OHe⁹⁺ at a bond length of 0.3: a lower bound from the local energy, built term by term

An electron moves around two fixed nuclei on the z axis: A, of charge 8, at z = −0.15, and B, of charge 2, at z = 0.15. Its distances are a from A and b from B. E is the ground-state energy. In atomic units, without the constant Coulomb energy between A and B,
  H = −∇²/2 + V, with V = −8/a − 2/b.
A large variational calculation gives E ≈ −38.6912 (computed), and the continuum starts at 0. The task is to prove a lower bound without a basis set.

Use the prolate spheroidal coordinates λ = 10(a + b)/3 and μ = 10(a − b)/3, and let p = λ² − μ², so that λ ≥ 1, −1 ≤ μ ≤ 1 and V = 40μ/p − 200λ/(3p). The lowest state is unique and has no nodes, so it is a function of λ and μ. With Δ = ∇²,
  |∇λ|² = 400(λ² − 1)/(9p), |∇μ|² = 400(1 − μ²)/(9p), ∇λ·∇μ = 0, Δλ = 800λ/(9p), Δμ = −800μ/(9p).

The local energy of φ = exp(−S) is
  W = Hφ/φ = V + ΔS/2 − |∇S|²/2.
For any state ψ of this form, integration by parts gives ⟨ψ|H − W|ψ⟩ = ∫|∇ψ − ψ∇φ/φ|²/2 ≥ 0, so E ≥ inf W (Barta's inequality). Here S must be finite inside the region. It may have cusps, but no kink across a surface, which would add a delta function to W. W is concave in the coefficients of S, so optimizing them is a convex problem with one constraint for each configuration, and only a few constraints are active. Adding a multiple of f to S changes W at the rate Δf/2 − ∇S·∇f. It can raise the best bound by at most its coefficient times the sum of these rates, weighted by the active constraints' Lagrange multipliers. Limits are for ε → 0⁺. Where W diverges, the constraint is that its leading coefficient is not negative, and the rates are those of that coefficient. The rates use the printed coefficients. Multipliers and optimized values are only computed. The multipliers add up to 1, apart from those where W diverges, and negligible ones are left out. “Proved” means that W ≥ the bound, with its denominators cleared, was verified rigorously for all configurations by Bernstein subdivision. Proved bounds are rounded down, and the gaps and their percentages come from the bounds and E as printed.

Start with S = αλ + βμ, for which
  W = −200α²(λ² − 1)/(9p) − 200β²(1 − μ²)/(9p) + 200(2α − 3)λ/(9p) + 40(9 − 10β)μ/(9p).
With β = 0.9 and α = 1.5, E ≥ −50 is proved, which leaves a gap of 11 to the computed E.
At the optimum, the active constraints are:
  (1) λ = 3, μ = 1 (on the axis, 0.30 from B): W = −200α²/9 + 50α/3 − 50β/9 − 20, multiplier 1
  (2) λ = 1, μ = ε − 1 (at A): εW → 200α/9 + 200β/9 − 160/3, multiplier 1.2
  (3) λ = 1 + ε, μ = 1 (at B): εW → 200α/9 − 200β/9 − 40/3, multiplier 1
Constraint (1) lies on μ = 1, where
  W = −200α²/9 + 40(9 − 10β)/(9(λ² − 1)) + 200(2α − 3)λ/(9(λ² − 1)).

Each new term comes from a scan of simple ones, with constants sized from the variational wave function. Every candidate in turn is added, with all the coefficients roughly optimized, and one is picked by how much of the gap it closes, with a penalty for a long Δf. The other candidates shown are sampled afterwards, favouring those that gain, but leaving out any that beat it or nearly tie. Pairs of the candidates shown are tried too, though some may be skipped. A pair is kept only if it looks clearly better than those tried that include the term picked and have no tiny coefficient. The search also tries dropping a term that it added earlier, or changing any constant in it. These tries are reported only when they are adopted.

Round 1. About 25 candidates are tried for a term γf, including these:
  f = μ²/(1 + μ²), Δf = (800(1 − 3μ²)/(1 + μ²) + 800(7μ⁴ − 5μ²)/(1 + μ²)² + 3200(μ⁴ − μ⁶)/(1 + μ²)³)/(9p).
  f = λ², Δf = 800(3λ² − 1)/(9p). It makes ε²W → −800γ²/9 at λ = 1/ε + 1, μ = 0, so γ = 0.
  f = μ², Δf = 800(1 − 3μ²)/(9p).
  f = μ²/λ, Δf = 800(1/λ − μ²/λ³ − 3μ²/λ)/(9p).
  f = ln(1.5 − μ), Δf = (800μ/(1.5 − μ) − 400(1 − μ²)/(1.5 − μ)²)/(9p).
With all the coefficients optimized again:
  f | rates at (1), (2), (3) | weighted sum | best γ | bound
  μ²/(1 + μ²) | −2.8, −11, −11 | −27 | −0.34 | −42.4
  μ² | −11, −44, −44 | −110 | −0.13 | −40.1
  μ²/λ | 3.5, −67, −67 | −140 | −0.19 | −42.1
  ln(1.5 − μ) | 11, −8.9, 44 | 44 | 0.60 | −39.2
Keep ln(1.5 − μ), so that S = αλ + βμ + γ ln(1.5 − μ).
With γ = 0.6, β = 1.392 and α = 1.27, E ≥ −39.18 is proved, which leaves a gap of 0.49.
At the optimum, the active constraints are:
  (1) λ = 1.47, μ = −0.77 (0.11 from A): multiplier 0.74
  (2) λ = 1.47, μ = 0.36 (0.17 from B): multiplier 0.26

Round 2. About 25 candidates are tried for a term δf, including these:
  f = μ/λ, Δf = −800(μ/λ³ + μ/λ)/(9p).
  f = λ². It makes ε²W → −800δ²/9 at λ = 1/ε + 1, μ = 0, so δ = 0.
  f = ln(10 + λ² − μ²), Δf = (1600(λ² − μ² − λ⁴ + μ⁴)/(10 + λ² − μ²)² − 800(2 − 3λ² − 3μ²)/(10 + λ² − μ²))/(9p).
  f = ln(3 + λ² − μ²), Δf = (1600(λ² − μ² − λ⁴ + μ⁴)/(3 + λ² − μ²)² − 800(2 − 3λ² − 3μ²)/(3 + λ² − μ²))/(9p).
  f = μ²/λ.
With all the coefficients optimized again:
  f | rates at (1), (2) | weighted sum | best δ | bound
  μ/λ | −2.0, −14 | −5.1 | −0.015 | −39.09
  ln(10 + λ² − μ²) | 1.8, 1.2 | 1.6 | 0.18 | −38.89
  ln(3 + λ² − μ²) | 0.098, 0.16 | 0.11 | no gain (meaning under about 1% of what is left to gain)
  μ²/λ | 4.8, 2.1 | 4.1 | 0.0092 | −39.12
Keep ln(10 + λ² − μ²), so that S = αλ + βμ + γ ln(1.5 − μ) + δ ln(10 + λ² − μ²).
With δ = 0.18, γ = 0.46, β = 1.306 and α = 1.2205, E ≥ −38.9 is proved, which leaves a gap of 0.21.
At the optimum, the active constraints are:
  (1) λ = 1.28, μ = −0.67 (0.092 from A): multiplier 0.53
  (2) λ = 2.26, μ = −1 (on the axis, 0.19 from A): multiplier 0.33
  (3) λ = 1.36, μ = 0.51 (0.13 from B): multiplier 0.14
Constraint (2) lies on μ = −1, where
  W = 400δ/(9(9 + λ²)) + 800δ/(9(9 + λ²)(λ² − 1)) + 800δλ²/(9(9 + λ²)(λ² − 1)) − 800δλ²/(9(9 + λ²)²) + 40(10β − 4γ − 9)/(9(λ² − 1)) + 200(2α − 3)λ/(9(λ² − 1)) − 200(α + 2δλ/(9 + λ²))²/9.

Round 3. About 20 candidates are tried for a term ηf, including these:
  f = μ³, Δf = 800(μ − 2μ³)/(3p).
  f = μ⁴/λ², Δf = 800(2μ²/λ² − μ⁴/λ⁴ − 3μ⁴/λ²)/(3p).
  f = μ².
  f = λ². It makes ε²W → −800η²/9 at λ = 1/ε + 1, μ = 0, so η = 0.
  f = ln(3 − μ²), Δf = (800(3μ² − 1)/(3 − μ²) + 1600(μ⁴ − μ²)/(3 − μ²)²)/(9p).
  f = μ/λ.
One more from the sample is left out, because its weighted sum of rates is unreliable.
With all the coefficients optimized again:
  f | rates at (1), (2), (3) | weighted sum | best η | bound
  μ³ | −39, 32, 7.2 | −9.1 | −0.0028 | −38.877
  μ⁴/λ² | 34, 2.2, 9.4 | 20 | 0.0030 | −38.837
  μ² | 18, −22, −11 | 0.74 | 0.0056 | −38.889
  ln(3 − μ²) | −9.8, 11, 2.7 | −1.2 | −0.010 | −38.884
  μ/λ | 1.2, −5.4, −20 | −3.9 | −0.0031 | −38.887
Keep μ⁴/λ², so that S = αλ + βμ + γ ln(1.5 − μ) + δ ln(10 + λ² − μ²) + ημ⁴/λ².
With η = 0.003, δ = 0.19, γ = 0.471, β = 1.313 and α = 1.2174, E ≥ −38.842 is proved, which leaves a gap of 0.15.

So far, S = 1.2174λ + 1.313μ + 0.471 ln(1.5 − μ) + 0.19 ln(10 + λ² − μ²) + 0.003μ⁴/λ²
gives E ≥ −38.842. The gap is 1.3% of the first one, and 0.39% of the binding energy. Optimized, all the terms give −38.837, and leaving out one that was added earlier would give:
  without ln(1.5 − μ): −42.6
  without ln(10 + λ² − μ²): −39.13

The search went further. Those steps are left out, as each gained little or was not proved, but they did lead to a better bound. The best one proved is E ≥ −38.82, which leaves a gap of 0.13, and comes from
  S = 1.2183λ + 1.29774μ + 0.446 ln(1.5 − μ) + 0.18 ln(10 + λ² − μ²) + 0.0021μ⁴/λ² − 0.006μ²/(1 + μ²).